⁴⁴Sc in the d3/2–f7/2 shell model with pairing and quadrupole forces

⁴⁴Sc is modelled as five protons and seven neutrons outside an inert ³²S core, in the finite basis of the orbits 0d3/2 and 0f7/2 at ε = 0 and 2.9 MeV. They interact only through isovector pairing of time-reversed states, with G = 0.5 MeV (so that a J = 0 pair in one orbit gains (j + ½)G), and the force −0.15 MeV·(r₁r₂/b²)² P₂(cos θ₁₂) between distinct nucleons, for oscillator orbitals of length b. Bound the ground-state energy E, the lowest of 48,872 levels.

Bounds are rounded outwards (lower ones down, upper ones up). Gaps come from the printed numbers.

Diagonal elements of the interaction V, in MeV:
d3/2–d3/2, J = 0…3: −1.37, −0.07, 0.22, −0.07
d3/2–f7/2, J = 2…5: −0.34, 0.11, 0.29, −0.16 (T = 0) and −0.34, 0.11, 0.29, −0.16 (T = 1)
f7/2–f7/2, J = 0…7: −2.72, −0.59, −0.34, −0.03, 0.24, 0.38, 0.24, −0.34
Between J = 0 pairs in d3/2, f7/2, V ≈ [−1.37, −1.41; −1.41, −2.72].

Average over all determinants of protons (d3/2)⁴ (f7/2)¹, neutrons (d3/2)⁴ (f7/2)³. Pair counts times means of the unrounded V, isospin 0 then 1, are 10·(−0.0735) + 18·(−0.0442) for d3/2–d3/2 and 1.6875·(−0.0804) + 4.3125·0.0319 for f7/2–f7/2, with a mean of 0 for the other 32 pairs. With Σε = 11.6, this centroid gives E ≤ 10.08.

H is the sum over 66 pairs of V + (ε₁ + ε₂)/11, whose lowest eigenvalues, with their (J, T), are at least −3.256 (0⁺, 1), −0.309 (0⁺, 1), −0.074 (1⁺, 0), −0.074 (2⁻, 0) and −0.074 (2⁻, 1). So E ≥ 66·(−3.256) ≥ −214.90. By Yang's bound one pair state holds at most 12·14/(2·24) = 7/2 pairs, so filling the multiplets gives E ≥ (21/2)·(−3.256) + (21/2)·(−0.309) + (21/2)·(−0.074) + (35/2)·(−0.074) + 17·(−0.074) ≥ −40.77.

Minimizing ⟨H⟩ over two-body density matrices that obey necessary conditions gives a lower bound. Coupled to good angular momentum, the matrix has 24 entries, with ⟨T²⟩ ≥ 2. D, Q and G require ⟨O†O⟩ ≥ 0 for O = aa, a†a† and a†a, and T1 and T2 require ⟨O†O + OO†⟩ ≥ 0 for a†a†a† and a†a†a, in blocks labelled by the rank, parity and isospin of O. Where a row's optimum clearly violates a block not yet imposed, one is named. The last row gives up isospin averaging, to fix exactly Z = 5 valence protons.
conditions | blocks, largest size | E ≥ | gap | violated eigenvalue | time
D | 16, 2 | −214.86 | 4328% | G(1⁺, 0): −5.4 | 10 ms
DQ | 32, 2 | −214.71 | 4325% | G(1⁺, 0): −5.0 | 30 ms
DG | 40, 2 | −0.22 | 103% | Q(4⁻, 0): −0.068 | 30 ms
DQG | 56, 2 | −0.21 | 103% | T2(3/2⁺, 1/2): −0.21 | 40 ms
+T1 | 89, 7 | 0.33 | 92% | T2(3/2⁻, 1/2): −0.14 | 90 ms
+T2 | 128, 20 | 2.48 | 50% | – | 0.2 s
+sharp Z | 142, 40 | 2.70 | 45% | – | 0.8 s
From above, Hartree–Fock (0.2 s) gives 8.44 and diagonalization in the better parity sector (24,440 states, 1 s) gives 5.00. So 2.70 ≤ E ≤ 5.00 MeV, with the lower bound from the +sharp Z row, whose own certificate isn't printed. Gaps to that upper bound are shares of 5.08 MeV, the trial state's gain below the centroid.

In the trial state, the DQG certificate's squares make up its gap of 5.21 MeV (G 61%, T² 31%, D 6%, Q 2%). Of its 24 G blocks, these matter most. Listed, from unrounded values, are the lowest eigenvalue at the DQ optimum, the MeV lost if the block is dropped, its squares' value in the trial state, and the main transitions in its leading square.
block | eigenvalue | loss | value | transitions
(3⁺, 0) | −5.00 | 5.1 | 0.05 | 70% f7/2→f7/2, 30% d3/2→d3/2
(1⁺, 0) | −5.00 | 2.6 | 0.01 | 80% f7/2→f7/2, 20% d3/2→d3/2
(5⁺, 0) | −5.00 | 2.1 | 0.05 | 100% f7/2→f7/2
(4⁻, 0) | −5.00 | 1.9 | 0.51 | 61% f7/2→d3/2, 39% d3/2→f7/2
(2⁻, 0) | −5.00 | 1.6 | 0.02 | 97% f7/2→d3/2
(3⁻, 0) | −5.00 | 1.5 | 0.32 | 65% f7/2→d3/2, 35% d3/2→f7/2
(2⁻, 1) | −1.33 | 1.0 | 0.44 | 100% f7/2→d3/2
(5⁻, 0) | −5.00 | 0.76 | 0.26 | 77% f7/2→d3/2, 23% d3/2→f7/2

The orbits' occupations (uncertified), and the number of pairs in the fullest J = 0 isotriplet, with I the total spin:
optimum | d3/2 | f7/2 | pairs | ⟨I²⟩
DQ | 4.00 | 8.00 | 66.00 | −1410.0
DQG | 4.99 | 7.01 | 4.21 | 0.0
+T1 | 5.94 | 6.06 | 3.96 | 0.0
+T2 | 6.95 | 5.05 | 3.51 | 0.6
Hartree–Fock | 8.00 | 4.00 | 3.00 | 30.8
diagonalization | 7.07 | 4.93 | 3.32 | 0.0

With ⟨H⟩ ≤ 5 added, the last rung proves that the lowest state has, on average, 5.06 to 7.99 nucleons in d3/2 and 4.01 to 6.94 in f7/2.